Casimir inequalities for the spin-1 Heisenberg chain of edge-sharing pentagons

Each cell n ∈ ℤ has spins aₙ, bₙ and cₙ of length 1 (ħ = 1), and

H = Σₙ [2 aₙ·bₙ₊₁ + bₙ·cₙ + cₙ·aₙ₊₁ + 4 aₙ·bₙ].

Bound the ground-state energy per cell, e, in exact rationals by adding angular momenta.

Bounds and percentage ranges are rounded outwards (lower ends down, upper ends up), but a fraction's decimal after ≈ is rounded to the nearest. The gap and percentages come from the printed bounds.

Averaged over n, let x = ⟨aₙ·bₙ₊₁⟩, y = ⟨bₙ·cₙ + cₙ·aₙ₊₁⟩/2 and z = ⟨aₙ·bₙ⟩, so that e = 2x + 2y + 4z. A block here is two groups of spins, with one coupling inside each and one between them. The pairs in a group of total length A add up to [A(A + 1) − Σs(s + 1)]/2, and groups of lengths A ≥ B have a scalar product in [−B(A + 1), AB]. A block's lowest level, averaged over its images under the lattice's symmetries, is a linear inequality on the means, and a linear program combines these.

Single bonds give x ≥ −2, y ≥ −2 and z ≥ −2, so e ≥ −4 − 4 − 8 = −16.

Blocks of three spins:
- a₁·(b₁ + b₂) ≥ −1×(2 + 1), so x + z ≥ −3 (the last optimum had −4).
- b₁·(a₁ + c₁) ≥ −1×(2 + 1), so y + z ≥ −3 (was −4).
Then e = 2(x + z) + 2(y + z) ≥ −6 − 6 = −12. An optimal point is x = −3/2, y = −3/2, z = −3/2. Such blocks of four, five or six gain nothing in x, y and z alone.

Bring in the uncoupled p = ⟨aₙ·cₙ + cₙ·bₙ₊₁⟩/2, which must cancel in the end:
- With a₁ + b₂ of length 0, 1 or 2, −c₁·(a₁ + b₂) + a₁·b₂ is at least 0 − 2 = −2, −1 − 1 = −2 or −2 + 1 = −1, so x − 2p ≥ −2.
- With a₂ + b₂ of length 0, 1 or 2, (c₁ + c₂)·(a₂ + b₂) + 3 a₂·b₂ is at least 0 − 6 = −6, −3 − 3 = −6 or −6 + 3 = −3, so 2y + 3z + 2p ≥ −6.
Then e = (x + z) + (x − 2p) + (2y + 3z + 2p) ≥ −3 − 2 − 6 = −11. An optimal point is x = −3/2, y = −1, z = −3/2, p = 1/4.

Bring in the uncoupled q = ⟨aₙ·aₙ₊₁ + bₙ·bₙ₊₁⟩/2, which must cancel in the end:
- With a₂ + b₂ of length 0, 1 or 2, (a₂ + b₂)·(a₁ + c₁ + c₂) + 4 a₂·b₂ is at least 0 − 8 = −8, −4 − 4 = −8 or −8 + 4 = −4, so x + 2y + 4z + 2p + q ≥ −8.
- With b₁ + b₂ of length 0, 1 or 2, 2 a₁·(b₁ + b₂) + b₁·b₂ is at least 0 − 2 = −2, −4 − 1 = −5 or −6 + 1 = −5, so 2x + 2z + q ≥ −5.
- With c₁ + a₂ of length 0, 1 or 2, −2 a₁·(c₁ + a₂) + c₁·a₂ is at least 0 − 2 = −2, −2 − 1 = −3 or −4 + 1 = −3, so y − 2p − 2q ≥ −3.
Then e = (2/3)(x + 2y + 4z + 2p + q) + (2/3)(2x + 2z + q) + (2/3)(y − 2p − 2q) ≥ −16/3 − 10/3 − 2 = −32/3 ≈ −10.6667. An optimal point is x = −5/3, y = −1, z = −4/3, p = 0, q = 1.

All two-group blocks of up to six among nine consecutive spins (ordered a₁, b₁, c₁, a₂, …), with 16 unknowns, give e ≥ −330/31 ≈ −10.6452 from 8 inequalities, a separate certificate that is not printed. The uncoupled p and q were picked with hindsight, by trying subsets of the means in this program's certificate.

From above, take products of blocks in which two groups at full length are coupled to their least total spin. The projection theorem gives the moments, and a bond between blocks has their product. Periods of 1, 2 and 3 cells were searched.
- Single spins, repeated every cell: point a₁, c₁ up and b₁ down. Then x = −1, y = (−1 + 1)/2 = 0 and z = −1, so e ≤ −6.
- Pairs, repeated every cell: couple a₁ with b₁ to a singlet, so that ⟨a₁·b₁⟩ = −2; point c₁ up. Then x = 0, y = 0 and z = −2, so e ≤ −8.
- Up to five spins, repeated every two cells: couple a₁ with b₁ to a singlet, so that ⟨a₁·b₁⟩ = −2; couple c₁ + b₂ (spin 2) with a₂ + c₂ (spin 2) to a singlet, so that, for example, ⟨c₁·a₂⟩ = −3/2. Then x = 0, y = (2×0 − 2×3/2)/4 = −3/4 and z = (−2 − 3/2)/2 = −7/4, so e ≤ −17/2 = −8.5.

Numerically, locally translation-invariant density matrices on 7 spins certify e ≥ −9.627 (0.4 s for the best cluster tried), and a matrix-product state of bond dimension 32 certifies e ≤ −9.313 (1 s). The gap between the rational bounds −330/31 (from all two-group blocks) and −17/2 is 2.145, about 23% of |e| ≈ 9.313. By the numerical bounds, the rational lower bound's own error is 47 to 63% of that gap.

The matrix-product state has x = −0.681, y = −0.748, z = −1.614, p = 0.384 and q = 0.388 (uncertified). Its excess over −32/3 is the sum of each inequality's slack times its multiplier:

inequality | slack | multiplier | product
x + 2y + 4z + 2p + q ≥ −8 | 0.523 | 2/3 | 0.349
2x + 2z + q ≥ −5 | 0.798 | 2/3 | 0.532
y − 2p − 2q ≥ −3 | 0.708 | 2/3 | 0.472

These products, from the rounded means, add up to 1.353.

With coupling J on the z bonds, e = 2x + 2y + Jz. Keep to coupled pairs. Other blocks then matter too:
- b₂·(a₁ + c₂) ≥ −1×(2 + 1), so x + y ≥ −3.
- b₂·(a₁ + a₂ + c₂) ≥ −1×(3 + 1), so x + y + z ≥ −4.

J | optimal x, y, z | e ≥
0 to 2 | −3/2, −3/2, −1 | −6 − J
2 to 8 | −1, −1, −2 | −4 − 2J